Weighted clusters for a compass-type model on the stacked triangular lattice, K = (−1, −1)

Spins 1/2 with Pauli matrices σ = (X, Y, Z) sit on the infinite stacked triangular lattice (identical layers directly above each other). Its 3D cell has two sites (A1, A2), and A1(1,0,0) is A1 shifted by (1,0,0) cells. Each cell's eight bonds form two symmetry classes:
class 1, K₁ = −1: x-bonds A1–A1(1,0,0), A1–A1(0,1,0), A1–A1(1,−1,0), A2–A2(1,0,0), A2–A2(0,1,0), A2–A2(1,−1,0) (in a layer, making sheets)
class 2, K₂ = −1: y-bond A1–A2(0,0,1); z-bond A1–A2 (between layers, making chains)
H = Σ K σᵞᵢσᵞⱼ counts each bond once. Here γ is the bond's own axis. Bound the ground-state energy per site, e.

Bounds are rounded outwards (lower ones down, upper ones up), and a tiny safety margin can shift even round values. Gaps and percentages come from the printed numbers.

Let k₁, k₂ be the means of ⟨σᵞσᵞ⟩ over each class. Then e = −3k₁ − k₂. A symmetry that permutes the bonds' axes permutes X, Y and Z with them, by a rotation that includes time reversal if the permutation is odd. A site's half of its bonds splits by axis into anticommuting sums, with norms (3, 0.5, 0.5) at A1. Their squares add, so e ≥ −√(3² + 0.5² + 0.5²) ≥ −3.0823.

Any state bounds e from above. These repeat a unit along the given cell vectors, perhaps with commuting or disjoint gates on top, so that interval arithmetic can evaluate them on the infinite lattice.
optimized unit | repeated by | e ≤
two unentangled spins | (1,0,0) (0,1,0) (0,0,1) | −3 + 10⁻⁶
two spins with 8 commuting gates exp(−iθSᶻSᶻ), one a bond, in local axes | (1,0,0) (0,1,0) (0,0,1) | −3.0415
one 16-site cluster | (3,−1,0) (1,0,1) (1,−3,0) | −3.0208
one 16-site cluster joined by two 4-site, two 3-site and one 2-site gate | (3,−2,0) (1,2,0) (0,0,1) | −3.0338

For Anderson's cluster bound, spread one cell's total couplings, −6 for k₁ and −2 for k₂, over the matching terms in a cluster, to make an operator W. Averaged over its symmetry copies, ⟨W⟩ = 2e in the ground state, so e ≥ λ/2 for its lowest eigenvalue λ. The weights can be tuned, and other terms added with weights that cancel over equivalent places, since neither changes that average. These are six of 38 clusters tried with tuned weights, each the best trade-off of bound and simplicity in its size range, except III, picked as a weaker contrast:
I, a class-1 bond with two of its twelve neighbours: A1, A1(1,0,0), A2, A2(0,0,1)
II, A1 with six of its eight neighbours: A1, A1(0,−1,0), A1(−1,1,0), A1(0,1,0), A1(1,−1,0), A2, A2(0,0,1)
III, a class-2 bond with six of its 14 neighbours: A1, A2(0,0,1), A1(−1,0,0), A1(0,−1,0), A1(−1,1,0), A1(0,1,0), A1(1,−1,0), A1(1,0,0)
IV, a class-1 triangle with six of its 15 neighbours: A1, A1(1,0,0), A1(0,1,0), A2, A2(1,0,0), A2(0,1,0), A2(0,0,1), A2(1,0,1), A2(0,1,1)
V, a class-1 bond with four of its twelve neighbours and four further sites: A1, A1(1,0,0), A1(0,1,0), A1(1,−1,0), A1(−1,0,0), A1(2,0,0), A2(0,1,0), A2(1,−1,0), A2(0,1,1), A2(1,−1,1)
VI, a class-1 bond with eight of its twelve neighbours and four further sites: A1, A1(1,0,0), A1(0,1,0), A1(1,−1,0), A1(−1,0,0), A1(2,0,0), A2, A2(1,0,0), A2(0,0,1), A2(1,0,1), A2(0,1,0), A2(1,−1,0), A2(0,1,1), A2(1,−1,1)

The table has certified lower bounds on e, with the number of free weights in brackets. The gap is from a row's best bound to the best trial state's energy, relative to that energy's magnitude, 3.0415.
cluster | sites | bonds by class | equal weights | tuned weights | added pair terms | added four-site terms | gap | seconds
I | 4 | 1+2 | −3.0823 | none free | none free | none free | 1.3% | <0.1
II | 7 | 6+2 | −3.1214 | −3.0467 (1) | −3.0467 (2) | none free | 0.17% | 0.2
III | 8 | 12+1 | −3.3028 | −3.0972 (1) | −3.0972 (6) | −3.0972 (45) | 1.8% | 1
IV | 9 | 9+6 | −3.0680 | −3.0449 (1) | −3.0449 (3) | −3.0445 (27) | 0.099% | 1
V | 10 | 7+4 | −3.1402 | −3.0467 (2) | −3.0467 (12) | not run | 0.17% | 0.9
VI | 14 | 17+8 | −3.0693 | −3.0419 (5) | −3.0419 (35) | not run | 0.013% | 36
On VI, tuned weights close 99% of the gap from −3.0693 and added pair terms none. The 7 sites of II beat the 8 of III by 0.0505.

Number the sites of II from 1 to 7. Each row's terms share its weight evenly.
for | terms | equal weight | mean in a ground state of that W | tuned weight
k₁ | 1–2, 1–3, 1–4, 1–5 | −4 | 0.943 | −10.68
k₁ | 2–5, 3–4 | −2 | 1.000 | 4.68
k₂ | 1–6, 1–7 | −2 | 0.236 | −2
Equal weights let k₁ be 0.943 on 1–2 but 1.000 on the equivalent 2–5. Tuning gives these two terms the weights −2.7 and 2.3, and both means become 0.983 in a mixture of the tuned W's lowest states. With these rounded weights, interval Cholesky factorization proves W ≥ −6.0943, so e ≥ −3.0472. The table's −3.0467 comes from a separate certificate, with the weights tuned to seven decimals.

The best lower bound is the table's entry for VI with tuned weights, whose certificate isn't printed. So −3.0419 ≤ e ≤ −3.0415. Diagonalizing 16 sites with periods (3,−1,0) (1,0,1) (1,−3,0) gives an uncertified −3.0416.

Retuning cluster IV, without added terms, at other values of K₂ gives these bounds, beside its uncertified means:
K₂ | e ≥ | k₁ | k₂
−1.75 | −3.1467 | 0.94 | 0.18
−1.5 | −3.1054 | 0.96 | 0.15
−1.25 | −3.0716 | 0.97 | 0.12
−0.75 | −3.0248 | 0.99 | 0.07
−0.5 | −3.0108 | 1.00 | 0.04
0 | −3.0001 | 1.00 | 0.00
Used as a trial state at another K₂, the original ground state has energy e + (k₂)(K₂ + 1), which can't be below that row's bound. Since e ≤ −3.0415, K₂ = −0.75 gives k₂ ≥ (−3.0248 + 3.0415)/0.25 ≥ 0.066 and K₂ = −1.25 gives k₂ ≤ (−3.0716 + 3.0415)/(−0.25) ≤ 0.121.